Quantum bond vibrations in a C₁₆H₁₄ skeleton with one four-membered ring and one eight-membered ring

In a Su–Schrieffer–Heeger model without Coulomb terms, 16 π electrons in all, each of spin ½, move on 16 carbon atoms, bonded along 1–2–3–4–5–6–7–8–9–10–3, 7–12–13–14–15–16, 8–11–12. The one-electron matrix h has −t on each of the 17 bonds, and each t is the coordinate of its own untruncated oscillator, with the potential (t − 1)²/κ and the quantum ω. In units of an unstrained bond's hopping, κ = 0.4 and ω = 0.1. Enclose the ground energy E, counted from the free oscillators' zero-point energy.

Bounds are rounded outwards (lower ones down, upper ones up), and both terms of a bond's energy are rounded so as to lower it. The tables' gaps come from the printed numbers.

At t = 1, det(x + h) = x¹⁶ − 17x¹⁴ + 112x¹² − 367x¹⁰ + 636x⁸ − 569x⁶ + 236x⁴ − 35x² + 1. The occupied Hückel levels are −2.431, −1.995, −1.649, −1.471, −1.134, −0.826, −0.472, −0.192, which give −20.340. A Lewis structure that doubles 1–2, 3–4, 5–6, 7–12, 8–11, 9–10, 13–14, 15–16, at t = 1.4, gives E ≤ −8·2.4 = −19.2.

At any geometry the electrons' energy is at least −tr|X|, with X = h − μ, and tr|X| ≤ tr(A + XA⁻¹X)/2 for every matrix A > 0. That is quadratic in the t's, so H lies above a set of softened harmonic oscillators. For μ = 0 and a diagonal A, each atom adds −A/2. A bond gains −ct², with c the mean of 1/A on its two atoms, and its ground energy is −c/(1 − κc) + (ω/2)(√(1 − κc) − 1).
A = 1.9, as in McClelland's bound, gives E ≥ −16·0.95 − 17(0.6667 + 0.0056) = −26.6291. Better, take A = 1.4 on the two atoms with one bond, 1.8 on the ten atoms with two bonds and 2.2 on the four atoms with three bonds:
two bonds of type 1–2: c = 40/63, 1 − κc = 47/63, energy −0.8511 − 0.0069
five bonds of type 2–2: c = 5/9, 1 − κc = 7/9, energy −0.7143 − 0.006
eight bonds of type 2–3: c = 50/99, 1 − κc = 79/99, energy −0.633 − 0.0054
two bonds of type 3–3: c = 5/11, 1 − κc = 9/11, energy −0.5556 − 0.0048
So E ≥ −(2·1.4 + 10·1.8 + 4·2.2)/2 − 2·0.858 − 5·0.7203 − 8·0.6384 − 2·0.5604 = −26.3455.

From above, relaxing the bonds to t = 1 + κp, with p the bond order, moves the levels to −2.94, −2.45, −2.07, −1.86, −1.45, −1.09, −0.63, −0.32, at an elastic cost of 2.662. From the unrounded levels, that determinant gives E ≤ −22.974, and mixing in states with one phonon and one electron–hole pair gives E ≤ −23.014 (20 ms). The unrounded levels' HOMO–LUMO gap goes from 0.385 to 0.645. The tables give upper minus lower bound relative to the upper bound's gain over Hückel, here 2.674. The choice A = |X|, with μ at the Fermi level, makes the inequality exact at one geometry. At the relaxed one its diagonal is 1.24, 1.70, 1.88, 1.57, 1.60, 1.60, 1.75, 1.81, 1.59, 1.55, 1.42, 1.81, 1.62, 1.57, 1.73, 1.21. The first two rows are worked above, and each later bound is a separate certificate with a full matrix A.
A | E ≥ | gap
a number | −26.6291 | 135%
by number of bonds | −26.3455 | 125%
|X| with every t ≈ 1.24 | −23.542 | 20%
|X| at the relaxed geometry | −23.174 | 6.0%
optimized (5 ms) | −23.168 | 5.8%

At the relaxed geometry the comparison potential touches the true one and is convex, so for classical nuclei that geometry is the global minimum (to 10⁻⁶ in energy). The optimized A leaves frequencies of 0.61 to 0.91 times ω. Against the determinant it loses 0.194, 2.9% of that in the potential's minimum and 97.1% in zero-point energy, while the phonon admixture gains 0.040. Uncertified:
bonds | Hückel p | relaxed t | mean t in the lower bound
1–2 | 0.88 | 1.36 | 1.36
2–3 | 0.44 | 1.16 | 1.16
3–4 | 0.51 | 1.20 | 1.20
3–10 | 0.62 | 1.26 | 1.25
4–5 | 0.73 | 1.30 | 1.29
5–6 | 0.54 | 1.21 | 1.21
6–7 | 0.73 | 1.30 | 1.30
7–8 | 0.21 | 1.06 | 1.07
7–12 | 0.51 | 1.20 | 1.19
8–9 | 0.65 | 1.27 | 1.26
8–11 | 0.64 | 1.25 | 1.25
9–10 | 0.61 | 1.24 | 1.24
11–12 | 0.48 | 1.21 | 1.21
12–13 | 0.52 | 1.19 | 1.20
13–14 | 0.75 | 1.32 | 1.31
14–15 | 0.50 | 1.18 | 1.18
15–16 | 0.86 | 1.36 | 1.35

one change | range of relaxed t | E ≥, relaxed A | E ≥, optimized A | E ≤ | gap
ω = 0.03 | as above | −23.035 | −23.034 | −22.987 | 1.8%
ω = 0.3 | as above | −23.570 | −23.523 | −23.080 | 16%
ω = 0.5 | as above | −23.966 | −23.853 | −23.134 | 26%
ω = 1 | as above | −24.956 | −24.602 | −23.239 | 47%
κ = 0.1 | 1.02 to 1.09 | −21.052 | −21.051 | −21.005 | 6.9%
κ = 0.2 | 1.04 to 1.18 | −21.760 | −21.758 | −21.673 | 6.4%
κ = 0.3 | 1.05 to 1.27 | −22.467 | −22.463 | −22.342 | 6.0%
κ = 1.2 | 1.14 to 2.13 | unstable | −28.848 | −28.503 | 4.2%
κ = 1.5 | 1.20 to 2.43 | unstable | −31.032 | −30.644 | 3.8%